A one-dimensional mixture of two Bose gases and one Fermi gas with contact repulsion

Spinless particles fill an infinite line, with ħ = 1, total density 1 and pair potentials λc δ(x − x′). We bound the ground-state energy per particle, E, at λ = 0.05, 0.2, 1 and 5.

Species | Density | Mass | c with A | c with B | c with C
A (boson) | 0.2 | 1 | 4 | 1 | 5
B (boson) | 0.3 | 1 | 1 | 4 | 1
C (fermion) | 0.5 | 1 | 5 | 1 | –

Bounds on E and e(γ) are rounded outwards (lower ones down, upper ones up). Gaps come from the printed numbers.

A Lieb–Liniger gas of density n, inverse mass μ and coupling g has the energy density μn³e(γ)/2, with γ = g/(μn). Here e rises from γ at weak coupling to π²/3, and is enclosed from its integral equation, at the unrounded γ. The lowest state of any symmetry is bosonic, so this is a lower bound for any set of species that share μ and g. Split H into such pieces, where the μ's of those that hold a species add to at most its 1/mass, and the g's of those that hold a pair to at most its λc. The pieces' energies add to a lower bound. Like fermions never meet, so their coupling counts as ∞.

λ | Piece | n | μ | g | γ | e(γ) ≥ | Energy
0.05 | ABC | 1 | 0.022 | 0.05 | 2.27 | 1.14126 | 0.012554
0.05 | AC | 0.7 | 0.033 | 0.15 | 6.49 | 1.98249 | 0.011220
0.05 | B | 0.3 | 0.978 | 0.15 | 0.511 | 0.372857 | 0.004923
0.05 | C | 0.5 | 0.945 | ∞ | ∞ | 3.28986 | 0.194307
So E ≥ 0.2230. Unused coupling: AC 0.05.
0.2 | ABC | 1 | 0.086 | 0.2 | 2.33 | 1.158 | 0.0498
0.2 | AC | 0.7 | 0.13 | 0.6 | 6.59 | 1.994 | 0.0445
0.2 | B | 0.3 | 0.914 | 0.6 | 2.19 | 1.113 | 0.0137
0.2 | C | 0.5 | 0.784 | ∞ | ∞ | 3.289 | 0.1612
So E ≥ 0.269. Unused coupling: AC 0.2.
1 | ABC | 1 | 0.38 | 1 | 2.63 | 1.250 | 0.2375
1 | AC | 0.7 | 0.615 | 3 | 6.97 | 2.038 | 0.2150
1 | B | 0.3 | 0.62 | 3 | 16.1 | 2.612 | 0.0219
1 | C | 0.5 | 0.005 | ∞ | ∞ | 3.289 | 0.0010
So E ≥ 0.475. Unused coupling: AC 1.
5 | ABC | 1 | 0.82 | 5 | 6.10 | 1.931 | 0.792
5 | AC | 0.7 | 0.176 | 15 | 122 | 3.184 | 0.096
5 | B | 0.3 | 0.18 | 15 | 278 | 3.243 | 0.008
5 | C | 0.5 | 0.004 | ∞ | ∞ | 3.289 | 0.001
So E ≥ 0.89. Unused coupling: AC 5.

From above, a group of species shares one Lieb–Liniger wavefunction, with μ averaged over its particles and g over its pairs. Groups that overlap are independent, and add the mean field λc n n′ for each two of their species. Separate domains divide the line; n is then the density inside one, and its energy is weighted by its share.

λ | Group | Domain (share) | n | μ | g | γ | e(γ) ≤ | Energy
0.05 | A | 1 (1) | 0.2 | 1 | 0.2 | 1.00 | 0.6393 | 0.00256
0.05 | B | 1 (1) | 0.3 | 1 | 0.2 | 0.667 | 0.4641 | 0.00627
0.05 | C | 1 (1) | 0.5 | 1 | ∞ | ∞ | 3.290 | 0.20563
Mean field adds 0.03550, so E ≤ 0.2500.
0.2 | A | 1 (1) | 0.2 | 1 | 0.8 | 4.00 | 1.585 | 0.0063
0.2 | B | 1 (1) | 0.3 | 1 | 0.8 | 2.67 | 1.261 | 0.0170
0.2 | C | 1 (1) | 0.5 | 1 | ∞ | ∞ | 3.290 | 0.2056
Mean field adds 0.1420, so E ≤ 0.371.
1 | A | 1 (0.2) | 1 | 1 | 4 | 4.00 | 1.585 | 0.1585
1 | B | 2 (0.8) | 0.375 | 1 | 4 | 10.7 | 2.356 | 0.0497
1 | C | 2 (0.8) | 0.625 | 1 | ∞ | ∞ | 3.290 | 0.3213
Mean field adds 0.1875, so E ≤ 0.717.
5 | AB | 1 (0.46) | 25/23 | 1 | 12.8 | 11.8 | 2.423 | 0.716
5 | C | 2 (0.54) | 25/27 | 1 | ∞ | ∞ | 3.290 | 0.705
So E ≤ 1.43.

Method | λ = 0.05 | λ = 0.2 | λ = 1 | λ = 5
E ≥, pieces of one species (0.02 s per λ) | 0.2144 | 0.228 | 0.250 | 0.26
E ≥, pieces of up to two species (0.06 s) | 0.2214 | 0.260 | 0.413 | 0.65
E ≥, pieces of up to three species (0.07 s) | 0.2230 | 0.269 | 0.475 | 0.89
E ≤, all independent | 0.2500 | 0.371 | 0.961 | 3.82
E ≤, one group | 1.6450 | 1.645 | 1.645 | 1.65
E ≤, all apart | 0.4296 | 0.663 | 1.120 | 1.50
E ≤, best grouping | 0.2500 | 0.371 | 0.717 | 1.43
best gap/upper bound | 11% | 27% | 34% | 38%